Certified bond orders and spin densities of a hexagonal bipyramid in the Hubbard model

The eight sites have one orbital each, and the 18 bonds are 1–2–…–7, 1–6, 1–7, 1–8, 2–7, 2–8, 3–7, 3–8, 4–7, 4–8, 5–7, 5–8 and 6–8. The Hamiltonian is H = −t Σ hᵢⱼ + U Σ nᵢ↑nᵢ↓, where hᵢⱼ = Σσ (c†ᵢσ cⱼσ + h.c.) hops along a bond. Here t = 1 and U = 8, so energies are in units of t.

Consider the lowest state of this finite lattice model with four electrons and total spin S = Sᶻ = 1, or the equal mixture if there are several. We bound its expectation values of nine local operators X, such as h₁₂, Sᶻ₁, n₇↑n₇↓ and S₁·S₇. A bond's order is ⟨hᵢⱼ⟩/2.

Bounds are rounded outwards (lower ones down, upper ones up, after a tiny safety margin that can shift even round values). Ratios and percentages come from the printed numbers.

The one-electron levels are −4.606, −1 (twice), 0, 1 (twice), 2 and 2.606, so four free electrons leave an open shell, with two in the two orbitals at −1. A Lanczos vector of spin 1 over 448 determinants shows that the lowest triplet has ⟨H⟩ ≤ −9.6239, against −8.6512 for the best determinant found, a correlation energy of 0.9727. So that triplet's ⟨X⟩ lies between the least and greatest values over all moments that obey its ceiling on ⟨H⟩, make ⟨A†B⟩ a positive semidefinite matrix, and have ⟨A†Z⟩ = 0 for Z = Σnᵢ − 4 and the total Sᶻ − 1 and S⁺. Operators that lead to an impossible sector are set to annihilate the state. They are also invariant under the 24 permutations of the sites that preserve H. A and B run over 1, cᵢσ, nᵢ, nᵢ↑nᵢ↓, cᵢ↑cᵢ↓ and the spins Sᵢ and the families below, together with adjoints, spin-rotated images and i ↔ j.

level | added | moments | ⟨H⟩ ≥ | room under the ceiling | room/correlation energy | seconds for all X
1 | nᵢ↓cᵢ↑ on the 8 sites | 81 | −9.9472 | 0.3233 | 33% | 1.6
2 | Sᶻᵢcⱼ↑ + S⁻ᵢcⱼ↓ on the 18 bonds; Sᶻᵢcₖ↑ + S⁻ᵢcₖ↓ on the 10 pairs i, k two bonds apart | 343 | −9.6841 | 0.0602 | 6.2% | 13
3 | c†ᵢσ cⱼσ′ and cᵢσ cⱼσ′ on the 18 bonds; nᵢcⱼ↑ on the 18 bonds; Sᶻᵢ(nⱼ↓ − ½)cⱼ↑ + S⁻ᵢ(nⱼ↑ − ½)cⱼ↓ on the 18 bonds; three-site density matrices, ρ ⪰ 0 on the 42 connected triples | 1172 | −9.6260 | 0.0021 | 0.22% | 200
4 | stationarity conditions, ⟨[H, A†B]⟩ = 0, true of any eigenstate, for A and B of the form cᵢ↑ or nᵢ↓cᵢ↑ | 1176 | −9.6258 | 0.0019 | 0.20% | 190

Each end of each interval on ⟨X⟩ has its own verified certificate.

X | free electrons | level 1 | level 2 | level 3 | level 4 | symmetry-averaged trial state
h₁₂ | 0.759 | [0.618, 0.793] | [0.656, 0.736] | [0.6865, 0.7016] | [0.6937, 0.6948] | 0.6941
h₁₇ | 0.555 | [0.444, 0.560] | [0.496, 0.544] | [0.5203, 0.5288] | [0.5238, 0.5253] | 0.5248
h₁₂ − h₁₇ | 0.204 | [0.08, 0.33] | [0.126, 0.228] | [0.1601, 0.1790] | [0.1688, 0.1707] | 0.1693
Sᶻ₁ | 0.167 | [0.113, 0.195] | [0.158, 0.180] | [0.1719, 0.1748] | [0.1729, 0.1737] | 0.1735
Sᶻ₇ | 0.000 | [−0.09, 0.16] | [−0.040, 0.024] | [−0.0244, −0.0157] | [−0.0209, −0.0187] | −0.0205
n₁↑n₁↓ | 0.047 | [0.000, 0.025] | [0.007, 0.019] | [0.0122, 0.0146] | [0.0132, 0.0136] | 0.0134
n₇↑n₇↓ | 0.033 | [−0.001, 0.039] | [0.003, 0.023] | [0.0103, 0.0139] | [0.0119, 0.0123] | 0.0121
S₁·S₂ | −0.023 | [−0.24, 0.16] | [−0.055, −0.013] | [−0.0356, −0.0290] | [−0.0337, −0.0307] | −0.0324
S₁·S₇ | −0.029 | [−0.140, 0.019] | [−0.051, −0.025] | [−0.0412, −0.0375] | [−0.0397, −0.0390] | −0.0394

Level 1 proves that ⟨h₁₂⟩ > ⟨h₁₇⟩. Level 2 proves that the interaction lowers ⟨n₇↑n₇↓⟩. Level 3 proves that the interaction lowers ⟨S₁·S₇⟩ and that the spin density on site 7 is negative. Subtracting level 4's intervals of h₁₂ and h₁₇ would give [0.1684, 0.1710], 1.37 times as wide as bounding the difference itself.

A worse trial state raises the ceiling. At level 3 the interval for h₁₇ then grows like this:

ceiling raised by | room | interval | width/√room
0 | 0.0021 | [0.5203, 0.5288] | 0.19
0.002 | 0.0041 | [0.5185, 0.5304] | 0.19
0.006 | 0.0081 | [0.5159, 0.5326] | 0.19
0.03 | 0.0321 | [0.5065, 0.5399] | 0.19

From the first row to the third, the width goes as the room to the power 0.50, near the ½ expected if the least energy at fixed ⟨X⟩ is quadratic in ⟨X⟩.